Handy–Bessis bounds for the potential −0.5r² inside a hard wall at r = 2 (four dimensions, ℓ = 2)

A particle in four dimensions has H = ½p² + V(r) inside a hard wall at r = 2, with V = −0.5r² and ħ = m = 1. Its angular momentum is ℓ = 2. Bound the lowest level of this sector, E₀.

Bounds, including derived ones, are rounded outwards (lower ones down, upper ones up). Widths and widening factors come from the printed numbers.

The reduced radial function u obeys −0.5u″ + Uu = Eu, with U = 4.375r⁻² − 0.5r², and vanishes at the origin like r^(7/2). The lowest state has no node, so μₜ = ∫rᵗ Gu dr, with G = r^(7/2), are the moments of a positive measure. For a test function Gh, (H − E)Gh = GR with
  R = −0.5h″ − 3.5r⁻¹h′ + (−0.5r² − E)h.
At E = E₀, ∫GRu dr = −σh(2), where σ = 0.5r^(7/2) |u′| at r = 2. Taking h = rᵗ gives
  −0.5μₜ₊₂ − Eμₜ − 0.5t(t + 6)μₜ₋₂ + σ·2ᵗ = 0
With μ₀ = 1, in terms of E, μ₁, μ₋₁ and μ₂,
  σ = E + 0.5μ₂
  μ₃ = 4E − 2Eμ₁ − 7μ₋₁ + 2μ₂
  μ₄ = −16 + 8E + 4μ₂ − 2Eμ₂
  μ₅ = 16E − 8E² − 27μ₁ + 4E²μ₁ + 14Eμ₋₁ + 8μ₂ − 4Eμ₂

Their Hankel matrix must be positive, also when weighted by 2r⁻¹ − 1. For instance,
  μ₁μ₃ − μ₂² = 4Eμ₁ − 2Eμ₁² + 2μ₁μ₂ − 7μ₁μ₋₁ − μ₂² ≥ 0
  μ₂μ₄ − μ₃² = −16E² + 16E²μ₁ − 16μ₂ − 8Eμ₂ + 56Eμ₋₁ − 4E²μ₁² + 8Eμ₁μ₂ − 28Eμ₁μ₋₁ − 2Eμ₂² + 28μ₂μ₋₁ − 49μ₋₁² ≥ 0
Where that fails, some h has R > 0 and is not negative at a wall, which the integral above forbids at E₀. At E = 3.7,
  h = r² − 4.8r + 5.61
  h′ = 2r − 4.8
  h″ = 2
  R = −0.5r⁴ + 2.4r³ − 6.505r² + 17.76r − 28.757 + 16.8r⁻¹
R is positive for 0 < r < 2, with minimum 0.011 at r ≈ 1.46. As h > 0 too, the local energy E + R/h exceeds E, and E₀ > 3.7 (Barta).
At E = 4,
  h = −r⁴ + 9r³ − 20r² − 1.8r + 27.605
  h′ = −4r³ + 27r² − 40r − 1.8
  h″ = −12r² + 54r − 40
  R = 0.5r⁶ − 4.5r⁵ + 14r⁴ − 35.1r³ + 86.1975r² − 114.3r + 49.58 + 6.3r⁻¹
R is positive for 0 < r < 2, with minimum 0.024 at r ≈ 1.37. Also h > 0, so E₀ > 4.
At E = 4.19,
  h = r⁴ − 8r³ + 19.4r² − 11.25r − 7.098
  h′ = 4r³ − 24r² + 38.8r − 11.25
  h″ = 12r² − 48r + 38.8
  R = −0.5r⁶ + 4r⁵ − 13.89r⁴ + 39.145r³ − 97.737r² + 155.1375r − 125.45938 + 39.375r⁻¹
R is positive for 0 < r < 2, with minimum 0.0099 at r ≈ 1.69. Here h(2) = 0.002, and h changes sign just inside the wall. Kept only where h < 0, so that hR < 0, the test function is a trial state of energy below E, so E₀ < 4.19.
The table has the best bounds found as more moments are used, each with an exactly checked h. Diagonalization guides the search for E. The interval's width is relative to the first excitation energy in this sector, E₁ − E₀ ≈ 6.99.

moments up to | matrix size | E₀ | width | seconds
r² | 2 | ≥ −2.1 | — | 0.05
r⁴ | 3 | ≥ 3.84 | — | 0.07
r⁶ | 4 | [4.02, 4.175] | 0.022 | 0.08
r⁸ | 5 | [4.1416, 4.1466] | 7.2×10⁻⁴ | 0.09
r¹⁰ | 6 | [4.142896, 4.142937] | 5.9×10⁻⁶ | 0.1
r¹² | 7 | [4.1429206, 4.1429227] | 3.0×10⁻⁷ | 0.2

With moments up to r⁶: leaving out the matrix weighted by 2r⁻¹ − 1 widens the interval to [3.95, 4.7], by a factor of 4.8.

Let E* be the lowest level for ℓ = 3. With test functions r^(9/2) h, and now μₜ = ∫rᵗ r^(9/2) u dr and σ = 0.5r^(9/2) |u′| at r = 2,
  R = −0.5h″ − 4.5r⁻¹h′ + (−0.5r² − E)h
  −0.5μₜ₊₂ − Eμₜ − 0.5t(t + 8)μₜ₋₂ + σ·2ᵗ = 0
  σ = E + 0.5μ₂
  μ₃ = 4E − 2Eμ₁ − 9μ₋₁ + 2μ₂
  μ₄ = −20 + 8E + 4μ₂ − 2Eμ₂
At E = 5.7,
  h = r² − 4.5r + 5.004
  h′ = 2r − 4.5
  h″ = 2
  R = −0.5r⁴ + 2.25r³ − 8.202r² + 25.65r − 38.5228 + 20.25r⁻¹
R is positive for 0 < r < 2, with minimum 0.028 at r ≈ 1.38. Also h > 0, so E* > 5.7.
At E = 6.19,
  h = r⁴ − 6.83r³ + 14.7r² − 7.83r − 4.4997
  h′ = 4r³ − 20.49r² + 29.4r − 7.83
  h″ = 12r² − 40.98r + 29.4
  R = −0.5r⁶ + 3.415r⁵ − 13.54r⁴ + 46.1927r³ − 112.74315r² + 161.1627r − 119.146857 + 35.235r⁻¹
R is positive for 0 < r < 2, with minimum 0.0026 at r ≈ 1.62. Here h(2) = 0.0003, and h changes sign just inside the wall, so E* < 6.19.
Moments up to r¹² put E* in [6.17106883, 6.1710704], and E* − E₀ in [2.02814613, 2.02814980].